Enclosing the natural occupation numbers of triplet SeH⁺

SeH⁺ has a bond of 1.49 Å, with z pointing from Se to H. Ĥ is the Coulomb Hamiltonian of 6 electrons (28 more are frozen) in 10 orbitals: 7σ² 8σ² 4π² of Hartree–Fock (ROHF) in cc-pVTZ, and the 6 virtual combinations with the largest summed exchange integrals with them. Its rounded integrals define a finite-basis problem, not the continuum one. Energies are in mEh, with totals counted from E(ROHF) = −2400.131 Eh. The spin-averaged Fock levels are 7σ −1207 (87% on Se), 8σ −819 (69% on Se), 4π −517 (100% on Se), 9σ 307, 5π 656, 2δ 699 and 10σ 938. Percentages are uncertified weights of orbitals on atoms and, below, of vectors in excitations i → a of the ROHF determinant (only the largest are listed).

ψ is the lowest of 1746 ³A₂ states (in C₂v), and n₁ ≥ … ≥ n₁₀ are the eigenvalues of its spin-summed one-electron density matrix. Given sharp floors L under its energy and β under the next level, bound them from the energies E and occupations of trial states φ: configuration interaction truncated by excitation rank. Bounds are rounded outwards. Widths are taken from the printed bounds; other table entries, intermediate steps and diagnostics use unrounded values.

As an exception, sums of occupations come from their rounded bounds. The margin (±) from Weyl's inequality is rounded up.

The second ³A₂ level (92% 8σ → 9σ), rounded down, is β = 596. A verified Cholesky factorization of Ĥ − β plus a rank-one term proves that only ψ lies below it (this step needs the whole matrix, and is not timed below). A converged Temple bound gives L ≈ −70.863. By Eckart, the angle between φ and ψ has sin²θ ≤ (E − L)/(β − L). Half of any orbital's occupation is a probability, sin²α, and no measurement separates two states by more than their angle, so α moves by at most θ. By min–max this holds for each n_k.

CISD lies 1.7692 above L, so θ ≤ arcsin √(1.7692/666.863) ≈ 0.0516. Its n₅ = 0.0207 has α = 0.1018, so ψ's lies between 2 sin²(0.1018 − θ) and 2 sin²(0.1018 + θ), in [0.005, 0.047]. Its n₂ = 1.9727 has α = 1.4537, so ψ's lies between 2 sin²(1.4537 − θ) and 2 sin²(1.4537 + θ), in [1.943, 1.992]. Weyl's inequality with the trace distance gives only n₅ = 0.0207 ± 0.104, which does not even prove it positive. The last column divides by the uncertified true n₅ = 0.0223.
φ | dimension | ms to find φ | E − L | θ ≤ | true θ (uncertified) | n₂ of φ | of ψ | n₅ of φ | of ψ | width/n₅
ROHF | 1 | <0.1 | 70.9 | 0.333 | 0.19 | 2 | [1.787, 2] | 0 | [0, 0.213] | 9.6
CIS | 21 | 0.2 | 56.2 | 0.295 | 0.17 | 1.9905 | [1.747, 2] | 0.0054 | [0, 0.231] | 10
CISD | 162 | 1 | 1.77 | 0.0516 | 0.023 | 1.9727 | [1.943, 1.992] | 0.0207 | [0.005, 0.047] | 1.9
CISDT | 654 | 17 | 0.501 | 0.0275 | 0.011 | 1.9712 | [1.956, 1.983] | 0.0218 | [0.011, 0.035] | 1.1
CISDTQ | 1350 | 170 | 0.00404 | 0.00247 | 0.00084 | 1.9705 | [1.9693, 1.9717] | 0.0223 | [0.0213, 0.0234] | 0.094
CISDTQ5 | 1698 | 340 | 0.000313 | 0.000685 | 0.00021 | 1.9705 | [1.97017, 1.97084] | 0.0223 | [0.02205, 0.02263] | 0.026

With CISDTQ5's θ ≤ 0.000685:
occupation | φ's natural orbital | in φ | α | in ψ
n₁ | 100% 7σ | 1.97822 | 1.46625 | [1.97793, 1.97851]
n₂ | 100% 8σ | 1.97050 | 1.44905 | [1.97017, 1.97084]
n₃, n₄ | 100% 4π | 0.99752 | 0.78416 | [0.9961, 0.9989]
n₅ | 100% 9σ | 0.02234 | 0.10588 | [0.02205, 0.02263]
n₆, n₇ | 100% 2δ | 0.00755 | 0.06149 | [0.00738, 0.00773]
n₈, n₉ | 100% 5π | 0.00694 | 0.05896 | [0.00678, 0.00711]
n₁₀ | 100% 10σ | 0.00490 | 0.04953 | [0.00476, 0.00504]

The weak occupations, from n₅ on, add up to [0.0551, 0.0574], while 6 less the others gives [0.0528, 0.0597]. Between 0.02 and 1.98, a common rule for choosing active orbitals, lie n₁ to n₅, and provably no others. Lowering L by 0.1 would widen n₅ to [0.017, 0.028], by 1 to [0.009, 0.042] and by 10 to [0, 0.102].

Varying Se–H, with new orbitals, CISDTQ5 gives:
Se–H | E − L | β − L | θ ≤ | n₂ of φ | of ψ | n₅ of φ | of ψ
1.30 Å | 0.000218 | 841 | 0.000509 | 1.9761 (8σ) | [1.97584, 1.97630] | 0.0160 (9σ) | [0.01578, 0.01615]
1.49 Å | 0.000313 | 667 | 0.000685 | 1.9705 (8σ) | [1.97017, 1.97084] | 0.0223 (9σ) | [0.02205, 0.02263]
1.70 Å | 0.000436 | 514 | 0.000922 | 1.9614 (8σ) | [1.9608, 1.9619] | 0.0325 (9σ) | [0.03202, 0.03296]
2.00 Å | 0.000628 | 372 | 0.00130 | 1.9429 (8σ) | [1.9420, 1.9438] | 0.0516 (9σ) | [0.0508, 0.0525]
2.40 Å | 0.000830 | 283 | 0.00172 | 1.9192 (8σ) | [1.9178, 1.9206] | 0.0752 (9σ) | [0.0739, 0.0766]

So n₅ rises at each step from 1.30 Å to 2.40 Å.